Smearing bounds for an electron gas in two bands

Point charges Z fill space on a rigid background of charge density −3/(4πr_s³), with Coulomb forces, in Hartree units. We bound the ground-state energy per particle, ε, at r_s = 0.5, 1.5, 10 and 60.

Species | Fixed share | Z | Principal masses | Statistics
A | 0.8 | 1 | 1, 1, 2 | Fermi, six flavours
B | 0.2 | 1 | 4, 4, 80 | Fermi, two flavours

Bounds are rounded outwards (lower ones down, upper ones up), and each species' trial energy is rounded up. Gaps come from the printed numbers.

Following Lieb and Narnhofer, smear each charge over a radius R, with a share Q(y) of it within yR. By Newton's theorem that lowers the repulsion, and with the self-energies Z²α/R added the electrostatic energy is positive. Here α = (1 + ∫₀¹Q²/y² dy)/2. The background costs ZβR²/(2r_s³) more, with β = ∫₀¹y² dQ. The best R = r_s∛(Zα/β) bounds the potential energy by −cZ^(5/3)/r_s, where c = (3/2)∛(α²β).

(a) The density ∝ y²(1 + 4y²)(1 − y⁴) has Q = (693/1028)y⁵ + (495/257)y⁷ − (385/1028)y⁹ − (315/257)y¹¹, so Q²/y² = (480249/1056784)y⁸ + (343035/132098)y¹⁰ + (1693395/528392)y¹² − (204435/66049)y¹⁴ − (4841375/1056784)y¹⁶ + (121275/132098)y¹⁸ + (99225/66049)y²⁰. Then 2α = 1 + 53361/1056784 + 31185/132098 + 1693395/6869096 − 13629/66049 − 4841375/17965328 + 121275/2509862 + 4725/66049 = 326461674/277339751, and β = 495/1028 + 385/257 − 315/1028 − 3465/3341 = 2125/3341. So ∛(α/β) = 0.9745 and c ≤ 0.9060.

(b) The density ∝ (1 + 3y²)(1 − y⁴)/y has Q = (12/17)y² + (18/17)y⁴ − (4/17)y⁶ − (9/17)y⁸, so Q²/y² = (144/289)y² + (432/289)y⁴ + (228/289)y⁶ − (360/289)y⁸ − (308/289)y¹⁰ + (72/289)y¹² + (81/289)y¹⁴. Then 2α = 1 + 48/289 + 432/1445 + 228/2023 − 40/289 − 28/289 + 72/3757 + 27/1445 = 181504/131495, and β = 6/17 + 12/17 − 3/17 − 36/85 = 39/85. So ∛(α/β) = 1.146 and c ≤ 0.9036.

(c) The density ∝ (1 + 5y)(1 − y⁵)/y² has Q = (21/55)y + (21/22)y² − (7/110)y⁶ − (3/11)y⁷, so Q²/y² = 441/3025 + (441/605)y + (441/484)y² − (147/3025)y⁵ − (399/1210)y⁶ − (63/121)y⁷ + (49/12100)y¹⁰ + (21/605)y¹¹ + (9/121)y¹². Then 2α = 1 + 441/3025 + 441/1210 + 147/484 − 49/6050 − 57/1210 − 63/968 + 49/133100 + 7/2420 + 9/1573 = 235689/138424, and β = 7/55 + 21/44 − 21/440 − 7/33 = 91/264. So ∛(α/β) = 1.352 and c ≤ 0.9448.

The uniform ball has α = β = 3/5 and c = 9/10, the best of these. Ideal Fermi seas, with the masses' geometric mean, bound the kinetic energy by (0.8 × 0.36334 + 0.2 × 0.034804)/r_s² = 0.29763/r_s². From above, fermions take the best of a Fermi sea, a polarized one and a polarized determinant of Gaussians on a bcc lattice. The species are either mixed but independent, or apart in neutral domains, and the table has each one's energy per particle.

r_s | 0.5 | 1.5 | 10 | 60
ε ≥, (a) | −0.622 | −0.4718 | −0.08763 | −0.01502
ε ≥, (b) | −0.617 | −0.4702 | −0.08739 | −0.01498
ε ≥, (c) | −0.700 | −0.4976 | −0.09151 | −0.01567
ε ≥, uniform balls | −0.610 | −0.4678 | −0.08703 | −0.01492
A mixed | 0.870 (sea) | −0.0330 (sea) | −0.04459 (crystal) | −0.01121 (crystal)
B mixed | −0.344 (polarized) | −0.1992 (crystal) | −0.04361 (crystal) | −0.00813 (crystal)
ε ≤, mixed | 0.628 | −0.0662 | −0.04439 | −0.01059
A apart | 1.058 (sea) | −0.0221 (sea) | −0.04658 (crystal) | −0.01198 (crystal)
B apart | −0.360 (sea) | −0.2617 (crystal) | −0.06996 (crystal) | −0.01359 (crystal)
ε ≤, apart | 0.775 | −0.0700 | −0.05125 | −0.01230
best gap/(0.9/r_s) | 69% | 66% | 40% | 17%